Density-matrix bounds for thioacrolein (H₂CCHCHS) as the C2–C3 bond stretches, (6e, 6o)

The model geometry is planar Cs, with these bond lengths in Å: C1–C2 1.35; C2–C3 1.45; C3–S 1.63; C1–H1 1.09; C1–H2 1.09; C2–H3 1.09; C3–H4 1.10. Angles: C3–C2–C1 122°, S–C3–C2 125°, H3–C2–C1 121°, H1–C1–C2 122°, H2–C1–C2 121°, H4–C3–C2 115°. Dihedrals: S–C3–C2–C1 180°, C3–C2–C1–H1 180°. From there C2–C3 is set to r = 1.2, 1.45, 1.7, 2.1, 2.5, 2.9 and 3.6 Å, the pieces moving rigidly. At each point H is the Coulomb Hamiltonian of 6 electrons in the 6 natural orbitals of a ¹A′ CASSCF/6-31G solution, with 16 inner orbitals (14 a′, 2 a″) kept full. This finite model is defined by its integrals in double precision, and its lower bounds say nothing about the continuum.

Orbitals at 1.45 Å (Cs labels; main atomic weights):
1 (a′): σ(C2–C3); C3 2p 29%, C2 2p 28%, C2 2s 23%
2 (a′): σ(C2–H3); C2 2p 50%, H3 1s 33%
3 (a″): π(C3–S); S 3p 59%, C3 2p 39%
4 (a″): π*(C3–S); C3 2p 53%, S 3p 40%
5 (a′): σ*(C2–H3); H3 1s 51%, C2 2s 22%
6 (a′): σ*(C2–C3); C2 2p 39%, C3 2p 25%, C3 2s 19%

E(r) is H's lowest singlet eigenvalue, in millihartree (mEh) from −513.322 hartree. The correlation energy will mean its depth below the restricted Hartree–Fock solution of H that is reached from Φ, the closed-shell determinant of these orbitals with most weight in that state. How do the lower bounds hold up along this path, and do MP2 or coupled cluster fall below them?

Energy bounds are rounded outwards (lower ones down, upper ones up), and MP2, CCSD and CCSD(T) energies towards E. The bounds' gaps, and the percentages that follow, come from the printed numbers.

⟨H⟩ is linear in the one- and two-electron density matrices (the moments), so its minimum under conditions that every state obeys is a lower bound, here certified in interval arithmetic. The minimizing moments are called the optimum. With annihilators a, occupations n = a†a and their total N, ⟨B†B⟩ ≥ 0 for any linear combination B of monomials aa (D), a†a† (Q) or a†a (G). For aaa (T1) or a†aa (T2), the three-electron terms cancel in ⟨B†B + BB†⟩ ≥ 0. The moments are spin-invariant, and obey the sum rules ⟨X(N − 6)⟩ = ⟨XS_z⟩ = 0 for X = 1 or a†a.

Full CI gives the trial state Ψ (¹A′), which is numerically exact, so the gaps below are the lower bounds' own slack.
r | natural occupations | weight of Φ | correlation energy | E ≤
1.2 Å | 1.99 1.98 1.81 0.19 0.02 0.01 | 0.89 | 65.2 | 11.775
1.45 Å | 1.99 1.98 1.89 0.11 0.02 0.01 | 0.93 | 63.9 | −64.320
1.7 Å | 1.98 1.97 1.88 0.12 0.03 0.02 | 0.92 | 74.7 | −46.400
2.1 Å | 1.98 1.90 1.87 0.13 0.10 0.02 | 0.88 | 93.0 | 16.980
2.5 Å | 1.98 1.86 1.76 0.24 0.14 0.02 | 0.81 | 118 | 66.412
2.9 Å | 1.98 1.85 1.54 0.46 0.15 0.02 | 0.70 | 153 | 92.580
3.6 Å | 1.98 1.85 1.21 0.79 0.15 0.02 | 0.55 | 214 | 105.844

Lower bounds, with each gap as a share of the correlation energy:
r | DQ | DQG | DQG+T1 | DQG+T1+T2
1.2 Å | −39.7 (79%) | 9.862 (2.9%) | 11.532 (0.37%) | 11.765 (0.015%)
1.45 Å | −151.6 (137%) | −67.46 (4.9%) | −64.797 (0.75%) | −64.361 (0.064%)
1.7 Å | −172.2 (168%) | −50.20 (5.1%) | −47.076 (0.90%) | −46.492 (0.12%)
2.1 Å | −367 (413%) | 12.39 (4.9%) | 15.886 (1.2%) | 16.752 (0.25%)
2.5 Å | −488 (470%) | 61.38 (4.3%) | 65.132 (1.1%) | 66.136 (0.23%)
2.9 Å | −567 (431%) | 87.75 (3.2%) | 91.686 (0.58%) | 92.433 (0.096%)
3.6 Å | −679 (367%) | 102.11 (1.7%) | 105.536 (0.14%) | 105.823 (0.0098%)
mean seconds | 0.04 | 0.08 | 0.1 | 0.6

Next is the DQG optimum, uncertified. An eigenvalue is the least value of a condition's mean square over B with coefficients of norm 1 (– if above −10⁻⁵).
r | DQG gap | largest difference from Ψ's occupations | T1 eigenvalue | T2 eigenvalue | gap closed by T1
1.2 Å | 1.913 | 0.0009 | −0.0028 | −0.0070 | 87%
1.45 Å | 3.14 | 0.0028 | −0.0034 | −0.0050 | 85%
1.7 Å | 3.80 | 0.0041 | −0.0052 | −0.0084 | 82%
2.1 Å | 4.59 | 0.0066 | −0.010 | −0.018 | 76%
2.5 Å | 5.032 | 0.0087 | −0.016 | −0.027 | 75%
2.9 Å | 4.83 | 0.0095 | −0.020 | −0.032 | 81%
3.6 Å | 3.734 | 0.022 | −0.023 | −0.036 | 92%

At 1.45 Å, Ψ has the leading weights |222000⟩ 0.928, |220200⟩ 0.054, |202020⟩ 0.0045 (digits are occupations of that point's natural orbitals, in order). The DQG optimum violates T1, for example on orbitals 1 [σ(C2–C3)], 2 [σ(C2–H3)], 3 [π(C3–S)] and 5 [σ*(C2–H3)]. Take B₁ = a₅↑a₃↓a₁↑ and B₂ = a₅↑a₃↓a₂↑ (braces are anticommutators).
rounded mean of | Ψ | DQG
{B₁†, B₁} = n₁↑n₃↓n₅↑ + (1−n₁↑)(1−n₃↓)(1−n₅↑) = 1 − n₁↑ − n₃↓ − n₅↑ + n₁↑n₃↓ + n₁↑n₅↑ + n₃↓n₅↑ | 0.0066 | 0.0059
{B₂†, B₂} = n₂↑n₃↓n₅↑ + (1−n₂↑)(1−n₃↓)(1−n₅↑) | 0.0029 | 0.0026
{B₁†, B₂} = [n₃↓n₅↑ − (1−n₃↓)(1−n₅↑)]a†₁↑a₂↑ = −(1 − n₃↓ − n₅↑)a†₁↑a₂↑ | 0.0037 | 0.0050
In the last column the cross term's size exceeds the Cauchy–Schwarz limit √(0.0059×0.0026) = 0.0039. For B = B₁ − B₂, ⟨B†B + BB†⟩ = 0.0059 + 0.0026 − 2×0.0050 = −0.0015, against 0.0021 in Ψ. Alone, this 2×2 block gives E ≥ −67.42, closing 1.3% of the gap.

That optimum also violates T2, for example on orbitals 1 [σ(C2–C3)], 2 [σ(C2–H3)], 4 [π*(C3–S)] and 5 [σ*(C2–H3)]. Take B₁ = a†₄↓a₅↑a₁↑ and B₂ = a†₄↓a₅↑a₂↑.
rounded mean of | Ψ | DQG
{B₁†, B₁} = n₁↑(1−n₄↓)n₅↑ + (1−n₁↑)n₄↓(1−n₅↑) = n₄↓ − n₁↑n₄↓ + n₁↑n₅↑ − n₄↓n₅↑ | 0.0065 | 0.0058
{B₂†, B₂} = n₂↑(1−n₄↓)n₅↑ + (1−n₂↑)n₄↓(1−n₅↑) | 0.0029 | 0.0027
{B₁†, B₂} = [(1−n₄↓)n₅↑ − n₄↓(1−n₅↑)]a†₁↑a₂↑ = −(n₄↓ − n₅↑)a†₁↑a₂↑ | 0.0036 | 0.0050
In the last column the cross term's size exceeds the Cauchy–Schwarz limit √(0.0058×0.0027) = 0.0040. For B = B₁ − B₂, ⟨B†B + BB†⟩ = 0.0058 + 0.0027 − 2×0.0050 = −0.0015, against 0.0022 in Ψ. Alone, this 2×2 block gives E ≥ −67.42, closing 1.3% of the gap.

At 2.5 Å, where the DQG gap is largest in mEh, Ψ has the leading weights |222000⟩ 0.811, |220200⟩ 0.103, |202020⟩ 0.054. The DQG optimum violates T2, for example on orbitals 2 [π(C3–S)], 3 [σ(C2–C3)], 4 [σ*(C2–C3)] and 5 [π*(C3–S)]. Take B₁ = a†₃↓a₂↓a₂↑ and B₂ = a†₄↑a₅↑a₂↑.
rounded mean of | Ψ | DQG
{B₁†, B₁} = n₂↑n₂↓(1−n₃↓) + (1−n₂↑)(1−n₂↓)n₃↓ = n₃↓ + n₂↑n₂↓ − n₂↑n₃↓ − n₂↓n₃↓ | 0.160 | 0.155
{B₂†, B₂} = n₂↑(1−n₄↑)n₅↑ + (1−n₂↑)n₄↑(1−n₅↑) | 0.008 | 0.000
{B₁†, B₂} = [n₂↑ + (1−n₂↑)]a†₂↓a†₄↑a₅↑a₃↓ = a†₂↓a†₄↑a₅↑a₃↓ | −0.034 | −0.039
In the last column B₂ has a mean square of about zero, which by Cauchy–Schwarz leaves no room for such a cross term. For B = B₁ + 3B₂, ⟨B†B + BB†⟩ = 0.155 + 9×0.000 − 6×0.039 = −0.079, against 0.028 in Ψ. Alone, this 2×2 block gives E ≥ 62.61, closing 24% of the gap.

That optimum also violates T1, for example on orbitals 2 [π(C3–S)], 3 [σ(C2–C3)], 4 [σ*(C2–C3)] and 5 [π*(C3–S)]. Take B₁ = a₄↑a₂↓a₂↑ and B₂ = a₅↑a₃↓a₂↑.
rounded mean of | Ψ | DQG
{B₁†, B₁} = n₂↑n₂↓n₄↑ + (1−n₂↑)(1−n₂↓)(1−n₄↑) = 1 − n₂↑ − n₂↓ − n₄↑ + n₂↑n₂↓ + n₂↑n₄↑ + n₂↓n₄↑ | 0.160 | 0.157
{B₂†, B₂} = n₂↑n₃↓n₅↑ + (1−n₂↑)(1−n₃↓)(1−n₅↑) | 0.007 | 0.000
{B₁†, B₂} = [n₂↑ + (1−n₂↑)]a†₂↓a†₄↑a₅↑a₃↓ = a†₂↓a†₄↑a₅↑a₃↓ | −0.034 | −0.039
For B = B₁ + 3B₂, the last column gives ⟨B†B + BB†⟩ = 0.157 + 9×0.000 − 6×0.039 = −0.077, against 0.019 in Ψ. Alone, this 2×2 block gives E ≥ 62.30, closing 18% of the gap.

At 3.6 Å, Ψ has the leading weights |222000⟩ 0.550, |220200⟩ 0.355, |202020⟩ 0.039. The DQG optimum violates T2, for example on orbitals 2 [π(C3–S)], 3 [σ(C2–C3)], 4 [σ*(C2–C3)] and 5 [π*(C3–S)]. Take B₁ = a†₅↓a₄↑a₂↓ and B₂ = a†₅↓a₅↑a₃↓.
rounded mean of | Ψ | DQG
{B₁†, B₁} = n₂↓n₄↑(1−n₅↓) + (1−n₂↓)(1−n₄↑)n₅↓ = n₅↓ + n₂↓n₄↑ − n₂↓n₅↓ − n₄↑n₅↓ | 0.400 | 0.389
{B₂†, B₂} = n₃↓n₅↑(1−n₅↓) + (1−n₃↓)(1−n₅↑)n₅↓ | 0.017 | 0.004
{B₁†, B₂} = [(1−n₅↓) + n₅↓]a†₂↓a†₄↑a₅↑a₃↓ = a†₂↓a†₄↑a₅↑a₃↓ | 0.067 | 0.077
In the last column the cross term's size exceeds the Cauchy–Schwarz limit √(0.389×0.004) = 0.039. For B = B₁ − 4B₂, ⟨B†B + BB†⟩ = 0.389 + 16×0.004 − 8×0.077 = −0.163, against 0.136 in Ψ. Alone, this 2×2 block, the better of two tried, gives E ≥ 102.42, closing 8.3% of the gap.

MP2, CCSD (iterated from the CISD amplitudes) and CCSD(T) are floating-point values for the same H, on the restricted Hartree–Fock solution that Φ relaxes to. A value below a lower bound is marked with the first rung that shows it. A ? means that the printed bounds do not decide. Unmarked values lie above E.
r | HOMO–LUMO gap (hartree) | MP2 | CCSD | CCSD(T)
1.2 Å | 0.35 | 37.4 | 11.849 | 11.802
1.45 Å | 0.49 | −40.5 | −64.169 | −64.278
1.7 Å | 0.50 | −18.3 | −46.12 | −46.319
2.1 Å | 0.50 | 53.6 | 17.49 | 17.090
2.5 Å | 0.46 | 116.6 | 66.97 | 66.299 ?
2.9 Å | 0.34 | 160.2 | 92.83 | 91.70 < DQG+T1+T2
3.6 Å | 0.22 | 189.4 | 105.21 < DQG+T1 | 102.9 < DQG+T1
CCSD(T) is below this H's exact energy at 2.9 Å and 3.6 Å, at 3.6 Å by at least 105.823 − 102.9 = 2.923 mEh (1.4% of the correlation energy). CCSD is below this H's exact energy at 3.6 Å, by at least 105.823 − 105.21 = 0.613 mEh (0.29% of the correlation energy).

One point's lower bound and another's upper bound enclose E(3.6 Å) − E(1.45 Å), which the trial energies put at 170.164.
conditions | at least | at most | width over that
DQG | 102.11 − (−64.320) = 166.43 | 105.844 − (−67.46) = 173.304 | 4.0%
DQG+T1 | 105.536 − (−64.320) = 169.856 | 105.844 − (−64.797) = 170.641 | 0.46%
DQG+T1+T2 | 105.823 − (−64.320) = 170.143 | 105.844 − (−64.361) = 170.205 | 0.036%
DQG proves that 1.45 Å is the lowest of these points in this orbital space, whereas DQ cannot rule out 1.7 Å, 2.1 Å, 2.5 Å, 2.9 Å or 3.6 Å.